Two qubits with XY exchange, and two modes with transverse coupling

With Pauli matrices X, Y, Z and untruncated oscillators a and b, in units of a's quantum,
H = 0.5(Z₁ + Z₂) − 0.25(X₁X₂ + Y₁Y₂) + a†a + b†b + 0.3(X₁ + X₂)(a + a†) + 0.3(X₁ − X₂)(b + b†).
Bound the ground energy E from below, by sums of squares and by constraints on the ground state's moments.

Bounds are rounded outwards (lower ones down, upper ones up). Gaps and percentages come from the printed numbers, unless stated otherwise.

H is real and commutes with Z₁Z₂(−1)^(a†a + b†b) and the relabelling (2 → 1, 1 → 2, b → −b). A Ritz state with up to 8 quanta gives E ≤ −1.20213574, which is S ≈ 0.202 below the uncoupled level at −1.000. Dropping the squares A†A with A = 0.3(X₁ + X₂) + a and A†A with A = 0.3(X₁ − X₂) + b leaves −0.36 + 0.5(Z₁ + Z₂) − 0.25(X₁X₂ + Y₁Y₂), so E ≥ −1.3600, a gap of 0.78 S.

Any other squares A†A may be dropped too, if what remains acts on the qubits alone. Letting A combine a, a†, b, b† and qubit operators of the same symmetry gives −1.2113, closing 94% of that gap. Further terms in A, the best pair first, with the runners-up in brackets:
Z₁Z₂b and Z₁Z₂b†: −1.2075, 97% closed (in their place, the pair with X₁X₂b would reach about −1.2095 and that with Y₁Y₂b −1.2099).
(Z₁b − Z₂b) and (Z₁b† − Z₂b†): −1.2040, 99% closed (in their place, the pair with Z₁Z₂a would reach about −1.2063 and that with X₁X₂a −1.2071).
X₁X₂a and X₁X₂a†: −1.20298, 99% closed (in their place, the pair with Y₁Y₂a would reach about −1.20327 and that with Z₁Z₂a −1.20337).

Pruned and rounded, such a certificate is H = R + Σ Qᵢⱼvᵢ†vⱼ, with Q positive semidefinite and given by its lower triangle:
v = (X₁ + X₂, i(Y₁ + Y₂), a, a†),
Q = [0.115; −0.054, 0.048; 0.264, −0.037, 0.969; 0.036, −0.037, 0, 0.031].
v = (X₁ − X₂, i(Y₁ − Y₂), b, b†),
Q = [0.24; −0.196, 0.173; 0.215, −0.079, 0.962; 0.085, −0.079, 0, 0.038].
Expanding reproduces H's terms with oscillators, here up to adjoints and relabelling:
X₁a: 0.264 + 0.036 = 0.3
X₁b: 0.215 + 0.085 = 0.3
a†a: 0.969 + 0.031 = 1
b†b: 0.962 + 0.038 = 1
iY₁a: 0.037 − 0.037 = 0
iY₁b: 0.079 − 0.079 = 0
What remains is R = −1.221, so E ≥ −1.221. This short version closes 88% of the first gap.

Allowing every A that is linear in the oscillators is the same as minimizing ⟨H⟩ over moments of degree 2 with all ⟨A†A⟩ ≥ 0, and gives −1.20250. An eigenstate also has ⟨[H, O]⟩ = 0, which that optimum violates. Of the most violated cases, these four gain most, with shares from unrounded bounds:
[H, X₁b] = −0.3 + 0.3X₁X₂ − X₁b + iY₁b + 0.5iZ₁Y₂b has the mean 0.0016. Imposed alone, it closes under 1% of what is left.
[H, X₁Z₂a] = −0.3Z₂ − 0.3iX₁Y₂ + 0.5iY₂a − X₁Z₂a + iY₁Z₂a − 0.6i(X₁Y₂a² + X₁Y₂a†a − X₁Y₂ab − X₁Y₂b†a) has the mean −0.0017. Imposed alone, it closes under 1% of what is left.
[H, X₁X₂b²] = 0.6(X₁b − X₂b) − 2X₁X₂b² + i(X₁Y₂b² + Y₁X₂b²) has the mean 0.0039. Imposed alone, it closes under 1% of what is left.
[H, iY₁a] = −0.3Z₁ − 0.3iY₁X₂ + X₁a − iY₁a + 0.5Z₁X₂a − 0.6(Z₁a² + Z₁a†a + Z₁ab + Z₁b†a) has the mean 0.0018. Imposed alone, it closes under 1% of what is left.
A ground state has ⟨O†[H, O]⟩ ≥ 0 as well, since O cannot lower its energy. The cases that limit the fourth moments are
O = a²: ⟨0.6(X₁a†²a + X₂a†²a) + 2a†²a²⟩ ≤ 0.
O = ab: ⟨0.3(X₁a†b†a − X₂a†b†a + X₁a†b†b + X₂a†b†b) + 2a†b†ab⟩ ≤ 0.
O = b²: ⟨0.6(X₁b†²b − X₂b†²b) + 2b†²b²⟩ ≤ 0.

In the table O runs over the products whose commutator fits the degree, and ⟨Oᵢ†[H, Oⱼ]⟩ is a positive matrix.
constraints | moments | lower bound | gap/S | time
degree 2: squares | 38 | −1.20250 | 0.0018 | 10 ms
and [H, O] | 38 | −1.20239 | 0.0013 | 20 ms
and O†[H, O] | 38 | −1.20239 | 0.0013 | 40 ms
degree 4: squares alone | 157 | −1.20250 | 0.0018 | 90 ms
and O†[H, O] for O = a², ab, b² | 157 | −1.2021376 | 9.2e-6 | 90 ms
and [H, O] | 157 | −1.2021370 | 6.2e-6 | 0.1 s
and O†[H, O] | 157 | −1.20213576* | 9.9e-8 | 0.8 s
*Proved, but the solver was too inaccurate to tell whether these constraints give more.
Squares of degree 4 alone gain nothing, as their quartic terms cannot cancel. The solver's residuals are bounded with the ground state's ‖aᵏψ‖ ≤ 0.6ᵏ and ‖bᵏψ‖ ≤ 0.6ᵏ, which follow from taking those powers for O. Maximizing ⟨H⟩ under the last row's constraints gives E ≤ −1.2021357 with no trial state.

With ⟨H⟩ held below the Ritz bound, the sixth row encloses these moments of the equal mixture of ground states:
moment | first row's optimum (uncertified) | proved
⟨Z₁⟩ | −0.884 | [−0.8846, −0.8845]
⟨X₁X₂⟩ | 0.109 | [0.1095, 0.1096]
⟨Y₁Y₂⟩ | 0.006 | [0.0058, 0.0059]
⟨X₁a⟩ | −0.240 | [−0.2390, −0.2389]
⟨X₁b⟩ | −0.117 | [−0.1157, −0.1156]
⟨a²⟩ | 0.144 | [0.1433, 0.1434]
⟨a†a⟩ | 0.106 | [0.1050, 0.1051]
⟨b†b⟩ | 0.032 | [0.0317, 0.0318]